Density-matrix bounds for fluorodiazomethane (FCHNN) as N1–N2–C bends, (8e, 6o)

The model geometry is planar Cs, with these bond lengths in Å: N1–N2 1.15; C–N2 1.28; C–F 1.33; C–H 1.08. Angles: N1–N2–C 180°, F–C–N2 119°, H–C–N2 121°. From there the angle N1–N2–C is set to θ = 90°, 105°, 120°, 135°, 150°, 165° and 180°, the two arms turning rigidly in the molecular plane, so that the dihedral F–C–N2–N1 is 180°. At each point H is the Coulomb Hamiltonian of 8 electrons in the 6 natural orbitals of a ¹A′ CASSCF/cc-pVDZ solution, with 11 inner orbitals (10 a′, 1 a″) kept full. This finite model is defined by its integrals in double precision, and its lower bounds say nothing about the continuum.

Orbitals at 165° (Cs labels; main atomic weights):
1 (a′): on N1; N1 2s 65%, N1 2p 31%
2 (a″): π(N1–N2, C–N2); N2 2p 62%, N1 2p 23%
3 (a′): in-plane π(N1–N2); N2 2p 60%, N1 2p 37%
4 (a″): nonbonding π; N1 2p 50%, C 2p 47%
5 (a″): π*(N1–N2, C–N2); N2 2p 37%, C 2p 34%
6 (a′): in-plane π*(N1–N2); N1 2p 62%, N2 2p 35%

E(θ) is H's lowest singlet eigenvalue, in millihartree (mEh) from −246.682 hartree. The correlation energy will mean its depth below the restricted Hartree–Fock solution of H that is reached from Φ, the closed-shell determinant of these orbitals with most weight in that state. How do the lower bounds hold up along this path, and do MP2 or coupled cluster fall below them?

Energy bounds are rounded outwards (lower ones down, upper ones up), and MP2, CCSD and CCSD(T) energies towards E. The bounds' gaps, and the percentages that follow, come from the printed numbers.

⟨H⟩ is linear in the one- and two-electron density matrices (the moments), so its minimum under conditions that every state obeys is a lower bound, here certified in interval arithmetic. The minimizing moments are called the optimum. With annihilators a, occupations n = a†a and their total N, ⟨B†B⟩ ≥ 0 for any linear combination B of monomials aa (D), a†a† (Q) or a†a (G). For aaa (T1) or a†aa (T2), the three-electron terms cancel in ⟨B†B + BB†⟩ ≥ 0. The moments are spin-invariant, and obey the sum rules ⟨X(N − 8)⟩ = ⟨XS_z⟩ = 0 for X = 1 or a†a.

Full CI gives the trial state Ψ (¹A′), which is numerically exact, so the gaps below are the lower bounds' own slack.
θ | natural occupations | weight of Φ | correlation energy | E ≤
90° | 1.99 1.97 1.96 1.85 0.17 0.06 | 0.89 | 77.7 | 69.683
105° | 1.99 1.97 1.94 1.89 0.14 0.07 | 0.90 | 84.5 | −0.624
120° | 1.99 1.97 1.93 1.90 0.12 0.08 | 0.90 | 90.5 | −45.834
135° | 1.99 1.98 1.93 1.91 0.12 0.08 | 0.91 | 93.8 | −74.247
150° | 1.99 1.98 1.93 1.91 0.11 0.08 | 0.91 | 95.1 | −90.776
165° | 1.99 1.98 1.93 1.92 0.11 0.08 | 0.91 | 95.1 | −98.938
180° | 1.99 1.98 1.93 1.92 0.11 0.07 | 0.91 | 95.0 | −101.219

Lower bounds, with each gap as a share of the correlation energy:
θ | DQ | DQG | DQG+T1 | DQG+T1+T2
90° | −88.0 (203%) | 62.64 (9.1%) | 64.34 (6.9%) | 69.362 (0.41%)
105° | −186.6 (220%) | −7.11 (7.7%) | −5.54 (5.8%) | −0.996 (0.44%)
120° | −249 (224%) | −52.20 (7.0%) | −50.70 (5.4%) | −46.284 (0.50%)
135° | −285 (225%) | −80.41 (6.6%) | −78.95 (5.0%) | −74.750 (0.54%)
150° | −304 (224%) | −96.52 (6.0%) | −95.23 (4.7%) | −91.303 (0.55%)
165° | −312 (224%) | −104.23 (5.6%) | −103.17 (4.5%) | −99.472 (0.56%)
180° | −314 (224%) | −106.26 (5.3%) | −105.34 (4.3%) | −101.750 (0.56%)
mean seconds | 0.05 | 0.1 | 0.2 | 0.7

Next is the DQG optimum, uncertified. An eigenvalue is the least value of a condition's mean square over B with coefficients of norm 1 (– if above −10⁻⁵).
θ | DQG gap | largest difference from Ψ's occupations | T1 eigenvalue | T2 eigenvalue | gap closed by T1
90° | 7.043 | 0.079 | −0.0098 | −0.016 | 24%
105° | 6.486 | 0.039 | −0.010 | −0.014 | 24%
120° | 6.366 | 0.022 | −0.0095 | −0.014 | 24%
135° | 6.163 | 0.017 | −0.0086 | −0.014 | 24%
150° | 5.744 | 0.016 | −0.0078 | −0.013 | 22%
165° | 5.292 | 0.015 | −0.0074 | −0.012 | 20%
180° | 5.041 | 0.015 | −0.0073 | −0.012 | 18%

At 90°, where the DQG gap is largest in mEh, Ψ has the leading weights |222200⟩ 0.891, |222020⟩ 0.067, |211211⟩ 0.015 (digits are occupations of that point's natural orbitals, in order). The DQG optimum violates T2, for example on orbitals 3 [in-plane π(N1–N2)], 5 [π*(N1–N2, C–N2)] and 6 [in-plane π*(N1–N2)]. Take B₁ = a†₅↓a₆↑a₅↑ and B₂ = a†₃↓a₆↑a₃↑ (braces are anticommutators).
rounded mean of | Ψ | DQG
{B₁†, B₁} = n₅↑(1−n₅↓)n₆↑ + (1−n₅↑)n₅↓(1−n₆↑) = n₅↓ − n₅↑n₅↓ + n₅↑n₆↑ − n₅↓n₆↑ | 0.0064 | 0.0051
{B₂†, B₂} = n₃↑(1−n₃↓)n₆↑ + (1−n₃↑)n₃↓(1−n₆↑) | 0.0007 | 0.0006
{B₁†, B₂} = [n₆↑ + (1−n₆↑)]a†₃↓a†₅↑a₅↓a₃↑ = a†₃↓a†₅↑a₅↓a₃↑ | 0.0018 | 0.0051
In the last column the cross term's size exceeds the Cauchy–Schwarz limit √(0.0051×0.0006) = 0.0017. For B = B₁ − B₂, ⟨B†B + BB†⟩ = 0.0051 + 0.0006 − 2×0.0051 = −0.0045, against 0.0035 in Ψ. Alone, this 2×2 block gives E ≥ 62.79, closing 2.1% of the gap.

That optimum also violates T1, for example on orbitals 2 [π(N1–N2)], 4 [mixed π] and 5 [π*(N1–N2, C–N2)]. Take B₁ = a₄↓a₄↑a₂↑, B₂ = a₅↓a₅↑a₂↑ and B₃ = a₅↓a₅↑a₄↑.
rounded mean of | Ψ | DQG
{B₁†, B₁} = n₂↑n₄↑n₄↓ + (1−n₂↑)(1−n₄↑)(1−n₄↓) = 1 − n₂↑ − n₄↑ − n₄↓ + n₂↑n₄↑ + n₂↑n₄↓ + n₄↑n₄↓ | 0.9130 | 0.8513
{B₂†, B₂} = n₂↑n₅↑n₅↓ + (1−n₂↑)(1−n₅↑)(1−n₅↓) | 0.0724 | 0.0716
{B₃†, B₃} = n₄↑n₅↑n₅↓ + (1−n₄↑)(1−n₅↑)(1−n₅↓) | 0.0058 | 0.0309
{B₁†, B₂} = [n₂↑ + (1−n₂↑)]a†₄↑a†₄↓a₅↓a₅↑ = a†₄↑a†₄↓a₅↓a₅↑ | −0.2485 | −0.2424
{B₁†, B₃} = −[n₄↑ + (1−n₄↑)]a†₂↑a†₄↓a₅↓a₅↑ = −a†₂↑a†₄↓a₅↓a₅↑ | 0.0143 | 0.0120
{B₂†, B₃} = [n₅↑n₅↓ − (1−n₅↑)(1−n₅↓)]a†₂↑a₄↑ = −(1 − n₅↑ − n₅↓)a†₂↑a₄↑ | −0.0049 | −0.0153
For B = 2B₁ + 7B₂ + 3B₃, the last column gives ⟨B†B + BB†⟩ = 4×0.8513 + 49×0.0716 + 9×0.0309 − 28×0.2424 + 12×0.0120 − 42×0.0153 = −0.0941, against 0.2596 in Ψ. Alone, this 3×3 block gives E ≥ 62.67, closing 0.4% of the gap.

At 165°, Ψ has the leading weights |222200⟩ 0.911, |222020⟩ 0.034, |220202⟩ 0.020. The DQG optimum violates T2, for example on orbitals 3 [in-plane π(N1–N2)], 5 [π*(N1–N2, C–N2)] and 6 [in-plane π*(N1–N2)]. Take B₁ = a†₅↓a₆↑a₅↑ and B₂ = a†₃↓a₆↑a₃↑.
rounded mean of | Ψ | DQG
{B₁†, B₁} = n₅↑(1−n₅↓)n₆↑ + (1−n₅↑)n₅↓(1−n₆↑) = n₅↓ − n₅↑n₅↓ + n₅↑n₆↑ − n₅↓n₆↑ | 0.0072 | 0.0036
{B₂†, B₂} = n₃↑(1−n₃↓)n₆↑ + (1−n₃↑)n₃↓(1−n₆↑) | 0.0009 | 0.0016
{B₁†, B₂} = [n₆↑ + (1−n₆↑)]a†₃↓a†₅↑a₅↓a₃↑ = a†₃↓a†₅↑a₅↓a₃↑ | 0.0025 | 0.0056
In the last column the cross term's size exceeds the Cauchy–Schwarz limit √(0.0036×0.0016) = 0.0024. For B = B₁ − B₂, ⟨B†B + BB†⟩ = 0.0036 + 0.0016 − 2×0.0056 = −0.0060, against 0.0031 in Ψ. Alone, this 2×2 block gives E ≥ −104.03, closing 3.8% of the gap.

That optimum also violates T1, for example on orbitals 1 [on N1], 3 [in-plane π(N1–N2)], 4 [nonbonding π], 5 [π*(N1–N2, C–N2)] and 6 [in-plane π*(N1–N2)]. Take B₁ = a₃↑a₁↓a₁↑, B₂ = a₅↓a₄↑a₃↑ and B₃ = a₆↓a₆↑a₃↑.
rounded mean of | Ψ | DQG
{B₁†, B₁} = n₁↑n₁↓n₃↑ + (1−n₁↑)(1−n₁↓)(1−n₃↑) = 1 − n₁↑ − n₁↓ − n₃↑ + n₁↑n₁↓ + n₁↑n₃↑ + n₁↓n₃↑ | 0.9624 | 0.9571
{B₂†, B₂} = n₃↑n₄↑n₅↓ + (1−n₃↑)(1−n₄↑)(1−n₅↓) | 0.0109 | 0.0092
{B₃†, B₃} = n₃↑n₆↑n₆↓ + (1−n₃↑)(1−n₆↑)(1−n₆↓) | 0.0042 | 0.0045
{B₁†, B₂} = [n₃↑ + (1−n₃↑)]a†₁↑a†₁↓a₅↓a₄↑ = a†₁↑a†₁↓a₅↓a₄↑ | 0.0004 | 0.0003
{B₁†, B₃} = [n₃↑ + (1−n₃↑)]a†₁↑a†₁↓a₆↓a₆↑ = a†₁↑a†₁↓a₆↓a₆↑ | −0.0577 | −0.0600
{B₂†, B₃} = [n₃↑ + (1−n₃↑)]a†₄↑a†₅↓a₆↓a₆↑ = a†₄↑a†₅↓a₆↓a₆↑ | 0.0000 | 0.0048
For B = B₁ − 5B₂ + 12B₃, the last column gives ⟨B†B + BB†⟩ = 0.9571 + 25×0.0092 + 144×0.0045 − 10×0.0003 − 24×0.0600 − 120×0.0048 = −0.1839, against 0.4509 in Ψ. Alone, this 3×3 block gives E ≥ −104.18, closing 0.9% of the gap.

At 180°, Ψ has the leading weights |222200⟩ 0.912, |222020⟩ 0.034, |220202⟩ 0.020. The DQG optimum violates T2, for example on orbitals 3 [in-plane π(N1–N2)], 5 [π*(N1–N2, C–N2)] and 6 [in-plane π*(N1–N2)]. Take B₁ = a†₅↓a₆↑a₅↑ and B₂ = a†₃↓a₆↑a₃↑.
rounded mean of | Ψ | DQG
{B₁†, B₁} = n₅↑(1−n₅↓)n₆↑ + (1−n₅↑)n₅↓(1−n₆↑) = n₅↓ − n₅↑n₅↓ + n₅↑n₆↑ − n₅↓n₆↑ | 0.0072 | 0.0037
{B₂†, B₂} = n₃↑(1−n₃↓)n₆↑ + (1−n₃↑)n₃↓(1−n₆↑) | 0.0009 | 0.0015
{B₁†, B₂} = [n₆↑ + (1−n₆↑)]a†₃↓a†₅↑a₅↓a₃↑ = a†₃↓a†₅↑a₅↓a₃↑ | 0.0025 | 0.0056
In the last column the cross term's size exceeds the Cauchy–Schwarz limit √(0.0037×0.0015) = 0.0024. For B = B₁ − B₂, ⟨B†B + BB†⟩ = 0.0037 + 0.0015 − 2×0.0056 = −0.0060, against 0.0031 in Ψ. Alone, this 2×2 block, the better of two tried, gives E ≥ −106.06, closing 4.0% of the gap.

MP2, CCSD (iterated from the CISD amplitudes) and CCSD(T) are floating-point values for the same H, on the restricted Hartree–Fock solution that Φ relaxes to.
θ | HOMO–LUMO gap (hartree) | MP2 | CCSD | CCSD(T)
90° | 0.47 | 103.0 | 74.2 | 71.9
105° | 0.47 | 32.6 | 4.2 | 1.4
120° | 0.49 | −13.5 | −41.3 | −44.08
135° | 0.50 | −43.8 | −70.2 | −72.79
150° | 0.52 | −62.4 | −87.1 | −89.51
165° | 0.54 | −72.1 | −95.5 | −97.75
180° | 0.55 | −74.9 | −97.8 | −100.05
All the values shown lie above the upper bounds, and so above E.

One point's lower bound and another's upper bound enclose E(90°) − E(180°), which the trial energies put at 170.902.
conditions | at least | at most | width over that
DQG | 62.64 − (−101.219) = 163.859 | 69.683 − (−106.26) = 175.943 | 7.1%
DQG+T1 | 64.34 − (−101.219) = 165.559 | 69.683 − (−105.34) = 175.023 | 5.5%
DQG+T1+T2 | 69.362 − (−101.219) = 170.581 | 69.683 − (−101.750) = 171.433 | 0.50%
DQG+T1+T2 proves that 180° is the lowest of these points in this orbital space, whereas DQG+T1 cannot rule out 165°.